The one-dimensional exponential model of H₄

Four electrons on a continuous line repel by w(r) = exp(−r/2), in atomic units. Fixed nuclei of charges 1, 1, 1 and 1 at x = −3.25, −1.75, 0.25 and 3.25 attract each with v(x) = −exp(−|x + 3.25|/2) − exp(−|x + 1.75|/2) − exp(−|x − 0.25|/2) − exp(−|x − 3.25|/2). E is the lowest singlet, and E′ the lowest triplet. Nuclear repulsion is not included.

Bounds, including those on v, orbital energies and Onsager's cost, are rounded outwards (lower ones down, upper ones up). Gaps and the percentage recovered come from the printed numbers.

Cutting the line at ±15 with Neumann conditions can only lower E, and v ≥ −0.005 outside. With one, two, three or four electrons out there, their repulsion dropped and the rest bounded as below, the energy is at least −3.427 − 0.005 = −3.432, −2.709 − 2 × 0.005 = −2.719, −1.597 − 3 × 0.005 = −1.612 or −4 × 0.005 = −0.020. So a lower bound for |x| < 15 holds on the whole line, up to −3.432.

At the nuclei, v(−3.25) = −1 − exp(−0.75) − exp(−1.75) − exp(−3.25) = −1.685, v(−1.75) = −exp(−0.75) − 1 − exp(−1) − exp(−2.5) = −1.922, v(0.25) = −exp(−1.75) − exp(−1) − 1 − exp(−1.5) = −1.765 and v(3.25) = −exp(−3.25) − exp(−2.5) − exp(−1.5) − 1 = −1.344. Inside the cuts, orbitals 1 to 6 have energies of at least −1.597, −1.257, −0.970, −0.713, −0.399, −0.214. Dropping w gives E ≥ −2 × 1.597 − 2 × 1.257 = −5.708.

Onsager: w is positive definite, so the four electrons with countercharges 0.8, 0.8, 0.9 and 0.8 at −3.25, −1.75, 0.25 and 3.25 have energy ≥ 0, self-terms included. In place of their repulsion, v becomes −0.2 exp(−|x + 3.25|/2) − 0.2 exp(−|x + 1.75|/2) − 0.1 exp(−|x − 0.25|/2) − 0.2 exp(−|x − 3.25|/2), at a cost of ½(4 + 0.8² + 0.8² + 0.9² + 0.8²)w(0) + 0.64w(1.5) + 0.72w(2) + 0.72w(3) + 0.72w(3.5) + 0.64w(5) + 0.64w(6.5) ≤ 4.296. The new levels inside the cuts give E ≥ −2 × 0.234 − 2 × 0.122 − 4.296 = −5.008, recovering 37% of w's effect (about 1.90).

A preliminary trial state gives E ≤ −3.8. Bazley's inequality w ≥ P[P(w + c)⁻¹P]⁻¹P − c holds for any projection P and shift c > 0. If P keeps the orbital products with energy under the cutoff −3.8 + 6c, all others stay at or above −3.8, and a finite matrix gives the bound. Projected singly, the pairs in the orbitals (1,1,2,2), even or odd under exchange, would trade means for harmonic means:
pair | number | ⟨w⟩ | 1/⟨1/(w + 0.05)⟩ − 0.05
(1,1) even | 1 | 0.569 | 0.456
(1,2) odd | 3 | 0.416 − 0.128 ≈ 0.288 | 0.219
(1,2) even | 1 | 0.416 + 0.128 ≈ 0.544 | 0.399
(2,2) even | 1 | 0.416 | 0.234
First order is about −5.708 + 0.569 + 3 × 0.288 + 0.544 + 0.416 ≈ −3.315. The cutoff −3.5 keeps 108 singlets and gives −3.828. The best trial state's main configurations in the first eight orbitals have these uncertified weights.
orbitals | energy | in that matrix's lowest state | in the best trial state
(1,1,2,2) | −2 × 1.597 − 2 × 1.257 = −5.708 | 0.3271 | 0.3225
(1,1,2,3) | −2 × 1.597 − 1.257 − 0.970 = −5.421 | 0.2778 | 0.2780
(1,1,2,4) | −2 × 1.597 − 1.257 − 0.713 = −5.164 | 0.1966 | 0.1950
(1,2,2,3) | −1.597 − 2 × 1.257 − 0.970 = −5.081 | 0.0819 | 0.0795
(1,2,3,3) | −1.597 − 1.257 − 2 × 0.970 = −4.794 | 0.0189 | 0.0205
(1,2,3,4) | −1.597 − 1.257 − 0.970 − 0.713 = −4.537 | 0.0160 | 0.0171
(1,1,2,6) | −2 × 1.597 − 1.257 − 0.214 = −4.665 | 0.0141 | 0.0137
all others | – | 0.0676 | 0.0737

Rayleigh–Ritz with walls at ±15 gives upper bounds, and gaps are relative to w's effect, 1.90.
c | cutoff | Neumann states | lower | upper | gap | time
0.05 | −3.5 | 108 | −3.828 | −3.803 | 1.3% | 0.13 s
0.15 | −2.9 | 287 | −3.817 | −3.805 | 0.63% | 0.27 s
0.3 | −2 | 924 | −3.8118 | −3.8072 | 0.24% | 0.78 s
With fewer states, Neumann cuts at ±5 give −3.923 inside but only −4.190 outside, and walls there give −3.660. Neumann cuts at ±9 give −3.815 inside and −3.522 outside, and walls there give −3.806. Altogether −3.8118 ≤ E ≤ −3.8072.

The same method encloses the other state.
state | bound without w (inside the cuts) | main orbitals and weight | lower | upper | minus E
lowest triplet | −5.421 | (1,1,2,3), 60% | −3.7375 | −3.7330 | [0.0697, 0.0788]

Moving the four nuclei gives:
spacings | nuclear repulsion | that plus E | E′ − E
0.5, 1, 2 | 2.6225 | [−2.2019, −2.1940] | [0.1725, 0.1934]
1, 1.5, 2.5 | 1.8693 | [−2.4103, −2.4007] | [0.1174, 0.1367]
1.5, 2, 3 | 1.35801 | [−2.4538, −2.4491] | [0.0697, 0.0788]
2, 2.5, 3.5 | 1.0017 | [−2.4409, −2.4356] | [0.0326, 0.0461]
3, 3.5, 4.5 | 0.5635 | [−2.3748, −2.3716] | [0.0063, 0.0131]
So along this path the total has a local minimum between (1, 1.5, 2.5) and (2, 2.5, 3.5).